Heat-bath dynamics of an Ising chain with second-neighbour coupling

Each site of an infinite chain has a spin + or −. A configuration's weight has a factor 1/2 for each pair of equal neighbours, 2/3 for each equal pair at distance 2 and 4 for each + spin. At rate 1 each site is redrawn given all the others. Bound the generator's gap Δ in equilibrium.

All bounds are rounded outwards (lower ones down, upper ones up). The percentage width comes from the printed bounds, as does the percentage after “at least”, which is rounded down.

Minus the generator is H = Σhᵢ, with projectors hᵢ = 1 − (conditional average over site i). In each context, with a dot for that site, the odds of +:− are
4:9 in ++·++
1:1 in ++·+− −+·++
16:9 in ++·−+ +−·++
4:1 in ++·−− +−·+− −+·−+ −−·++
64:9 in +−·−+
16:1 in +−·−− −−·−+
9:4 in −+·+−
9:1 in −+·−− −−·+−
36:1 in −−·−−

Path coupling gives Δ ≥ κ if a one-site difference between two copies always heals faster, by κ, than it spreads. It spreads to a neighbour at the difference of that neighbour's two flip rates. The worst contexts, one for each net rate:
context | healing rate | spreading rates at offsets −2,−1,1,2 | net
+++−·−+++ | 1 | 4/25, 3/10, 3/10, 4/25 | 2/25
++++·++−− | 1 | 5/26, 108/325, 3/10, 1/10 | 49/650
++++·+−++ | 1 | 5/26, 108/325, 432/1825, 5/26 | 44/949
++++·++−+ | 1 | 5/26, 108/325, 3/10, 4/25 | 1/65
++++·++++ | 1 | 5/26, 108/325, 108/325, 5/26 | −16/325
So it fails.

H² is H plus anticommutators, and only nearby ones can be negative. They obey {hᵢ,hⱼ} ≥ −c(hᵢ + hⱼ), with c the largest canonical correlation below 1 between the two sites, given the rest. The leading cases at each distance, one for each nonzero value:
context | joint weights | c²
++··++ | [[64,144], [144,81]] | 15552²/(208·225·208·225) = 11664/105625
++··+− | [[16,16], [36,9]] | 432²/(32·45·52·25) = 162/1625
++··−+ | [[64,36], [64,9]] | 1728²/(100·73·128·45) = 648/9125
++··−− | [[16,4], [16,1]] | 48²/(20·17·32·5) = 18/425
+−··+− | [[144,64], [81,9]] | 3888²/(208·90·225·73) = 5832/118625
−+··+− | [[4,4], [4,1]] | 12²/(8·5·8·5) = 9/100
−+··−− | [[36,9], [16,1]] | 108²/(45·17·52·10) = 162/5525
++·+·++ | [[4,9], [9,9]] | 45²/(13·18·13·18) = 25/676
++·+·−+ | [[16,9], [36,9]] | 180²/(25·45·52·18) = 2/65
++·+·−− | [[4,1], [9,1]] | 5²/(5·10·13·2) = 1/52
++·−·++ | [[64,36], [36,9]] | 720²/(100·45·100·45) = 16/625
++·−·+− | [[16,4], [9,1]] | 20²/(20·10·25·5) = 2/125
++·−·−+ | [[256,36], [144,9]] | 2880²/(292·153·400·45) = 64/6205
−+·−·+− | [[36,9], [9,1]] | 45²/(45·10·45·10) = 1/100
So c ≤ 108/325 and 5/26 at distances 1 and 2: H² ≥ (1 − 2Σc)H has coefficient −0.0492 and fails.

The transfer matrix on ++, +−, −+, −− is [[8,6,0,0], [0,0,16,3], [12,4,0,0], [0,0,24,2]]/6. From 81x⁴ − 135x³ − 108x² − 300x − 100 = 0 its top eigenvalue is 2.719, with left vector (1, 0.5376, 0.6930, 0.1127) and right (1, 1.386, 1.075, 1.803). Unrounded, these give P(+++) = 0.1821, P(++−) = 0.1892, P(+−+) = 0.2105, P(+−−) = 0.0662, P(−++) = 0.1892, P(−+−) = 0.0874, P(−−+) = 0.0662, P(−−−) = 0.0092.

Upper bounds. A test function Σₓe^(ikx)uₓ gives Δ ≤ f/S, its Dirichlet form over its variance, per site. Below, [w] is 1 where the string w occurs and 0 elsewhere. For u = spin at k = 2π/3, f sums probability × rate × |change|² over one direction of each move that contributes: ++(−→+)++ 0.09848 × 4/13 × 4; ++(−→+)+− 0.04550 × 1/2 × 4; ++(−→+)−+ 0.03971 × 16/25 × 4; ++(−→+)−− 0.005548 × 4/5 × 4; −+(−→+)++ 0.04550 × 1/2 × 4; −+(−→+)+− 0.02102 × 9/13 × 4; −+(−→+)−+ 0.01835 × 4/5 × 4; −+(−→+)−− 0.002563 × 9/10 × 4; +−(−→+)++ 0.03971 × 16/25 × 4; +−(−→+)+− 0.01835 × 4/5 × 4; +−(−→+)−+ 0.007116 × 64/73 × 4; +−(−→+)−− 0.0009942 × 16/17 × 4; −−(−→+)++ 0.005548 × 4/5 × 4; −−(−→+)+− 0.002563 × 9/10 × 4; −−(−→+)−+ 0.0009942 × 16/17 × 4; −−(−→+)−− 0.0001389 × 36/37 × 4. S is the Fourier sum of the covariances at all distances, and both come from unrounded values. The best few distinct bounds from each length of string, with k the best multiple of π/2 or π/3 for each u:
u | mean | covariance at distance 0, 1, … | k | S | f | Δ ≤
spin | 0.296 | 0.912, −0.194, −0.109 | 2π/3 | 1.352 | 0.7691 | 0.569
[++] | 0.371 | 0.233, 0.0442, −0.0486 | 2π/3 | 0.240 | 0.184 | 0.767
[+−] | 0.277 | 0.200, −0.0765, −0.0100 | 2π/3 | 0.323 | 0.239 | 0.740
[++−] | 0.189 | 0.153, −0.0358, −0.0358 | 2π/3 | 0.255 | 0.237 | 0.930
[+−+] | 0.210 | 0.166, −0.0443, 0.00630 | 2π/3 | 0.2351 | 0.1786 | 0.760
[−++−] | 0.0964 | 0.0871, −0.00930, −0.00930, 0.0163 | 2π/3 | 0.1449 | 0.1342 | 0.927
Optimizing u on 3, 4, 5, 7, 9 sites (4, 8, 16, 64, 256 parameters, 0.7 s) gives Δ ≤ 0.5608, 0.5608, 0.5606, 0.5606, 0.5606 at k = 31π/48.

Lower bounds. Let εₘ be the least nonzero level of m consecutive terms with the worst fixed boundary. Terms more than 2 apart commute, so their products are ≥ 0, and ‖h‖ ≤ 1. Squaring the block and adding its translates, as Knabe did, then gives Δ ≥ (mεₘ − 2²)/(m − 2). Gosset and Mozgunov's weights j(m + 1 − j) on the terms give (225/196)(ε₈ − 8/15) at m = 8. A semidefinite program also finds a γ for which H² − γH splits into positive m-term pieces and positive distant products, so Δ ≥ γ.
m | largest matrix | εₘ ≥ | that boundary | Knabe | Gosset–Mozgunov | unknowns in the program | γ | seconds
3 | 8 | 0.6499 | ++…++ | none | none | 96 | 0.550 | 0.1
4 | 16 | 0.6406 | ++…++ | none | none | 448 | 0.5563 | 0.2
5 | 32 | 0.5980 | ++…++ | none | none | 1920 | 0.5592 | 3
6 | 64 | 0.6034 | ++…+− | none | none | – | not run | 0.06
7 | 128 | 0.5932 | ++…++ | 0.0304 | none | – | not run | 0.2
8 | 256 | 0.5816 | ++…++ | 0.1088 | 0.0554 | – | not run | 0.8

So 0.5592 ≤ Δ ≤ 0.5606, a width of 0.25% of the upper bound. The level ε₈ exceeds Δ by at least 3.7%.